Exact dimer ground states of a spin-(½, ½, 3/2) chain with one dimer and a lone spin per cell

Each cell n ∈ ℤ has spins aₙ, bₙ and cₙ of lengths ½, ½ and 3/2 (ħ = 1), in that order. With Tₙ = aₙ + bₙ,

H = D + λV, D = Σₙ 0.5 Tₙ², V = Σₙ [cₙ·Tₙ₊₁ + 2 aₙ₊₁·Tₙ].

Singlets on these dimers have energy 0. Bracket the range −λ₋ ≤ λ ≤ λ₊ in which no state is lower.

Bounds are rounded outwards (lower ones down, upper ones up), but values after ≈ are rounded to the nearest. Percentages come from the printed bounds.

If C is a spin, or a sum of spins, outside a dimer of total spin T, and has length at most ℓ, then −r T²/2 ≤ C·T ≤ ℓ T²/2, with r = 1 for ℓ = ½ and ℓ + 1 otherwise, the triplet being the worst case. H ≥ 0 as long as each dimer's term in D pays for its terms in λV.

For λ > 0, the terms of V, grouped by dimer, obey (cₙ₋₁ + aₙ₊₁)·Tₙ + aₙ₊₁·Tₙ ≥ −(3 + 1) Tₙ²/2, so λ₊ ≥ 1/4. H is also the sum of the translates of

0.07 T₁² + 0.43 T₂² + λ[c₁·T₂ + 0.74 a₂·T₁ + 1.26 a₃·T₂],

which on a₁…a₃ first turns negative at |λ| = 0.2673 for total spin ½, 0.2673 for 3/2, 0.2673 for 5/2 and 0.2673 for 7/2 (and no sooner for any other), so λ₊ ≥ 0.267.

Any state with ⟨λV⟩ < 0 wins once |λ| > ⟨D⟩/|⟨V⟩|. Trial states that gained little or nothing are left out. As a product state that repeats every two cells, couple c₁ + a₃ (spin 2) with b₂ to total spin 3/2, pointing up, so that ⟨c₁·b₂⟩ = −9/8, ⟨b₂·a₃⟩ = −3/8, ⟨cᶻ₁⟩ = 27/20, ⟨aᶻ₃⟩ = 9/20 and ⟨bᶻ₂⟩ = −3/10; likewise c₂ + a₄ with b₃, pointing down. Per cell this has ⟨D⟩ = 177/200 and ⟨V⟩ = −231/80, so λ₊ ≤ 118/385 ≈ 0.3065. The best state of a finite run, with singlets and unpolarized lone spins elsewhere, gives λ₊ ≤ 0.2969 on c₁…b₄ (total spin 3/2). Matrix-product states of bond dimension χ give λ₊ ≤ 0.9120/3.1852 ≤ 0.2864 (χ = 4), 0.8355/2.9616 ≤ 0.2822 (χ = 8), 0.8291/2.9538 ≤ 0.2807 (χ = 16) and 0.8303/2.9615 ≤ 0.2804 (χ = 32). Sharing each term among its copies in a cluster, equally or optimally, gives these lower bounds on λ₊:

best cluster tried of each length | equal shares | optimized | short of 0.2804 by | time
c₁…a₃ | 0.259 | 0.259 | 7.6% | 0.02 s
b₁…a₃ | 0.259 | 0.259 | 7.6% | 0.02 s
a₁…a₃ | 0.166 | 0.267 | 4.8% | 0.04 s
c₁…a₄ | 0.259 | 0.2707 | 3.5% | 0.2 s
b₁…a₄ | 0.259 | 0.2707 | 3.5% | 0.6 s
a₁…a₄ | 0.204 | 0.2726 | 2.8% | 5 s

So 0.2726 ≤ λ₊ ≤ 0.2804. The lower bound comes from the row a₁…a₄, and the upper from the state with χ = 32, by separate certificates that are not printed.

For λ < 0, the terms of −V, grouped by dimer, obey −(cₙ₋₁ + aₙ₊₁)·Tₙ − aₙ₊₁·Tₙ ≥ −(2 + 1/2) Tₙ²/2, so λ₋ ≥ 2/5.

As a product state that repeats every cell, point a₁, b₁, c₁ up. Per cell this has ⟨D⟩ = 1 and ⟨V⟩ = 5/2, so λ₋ ≤ 2/5. So λ₋ = 2/5 exactly.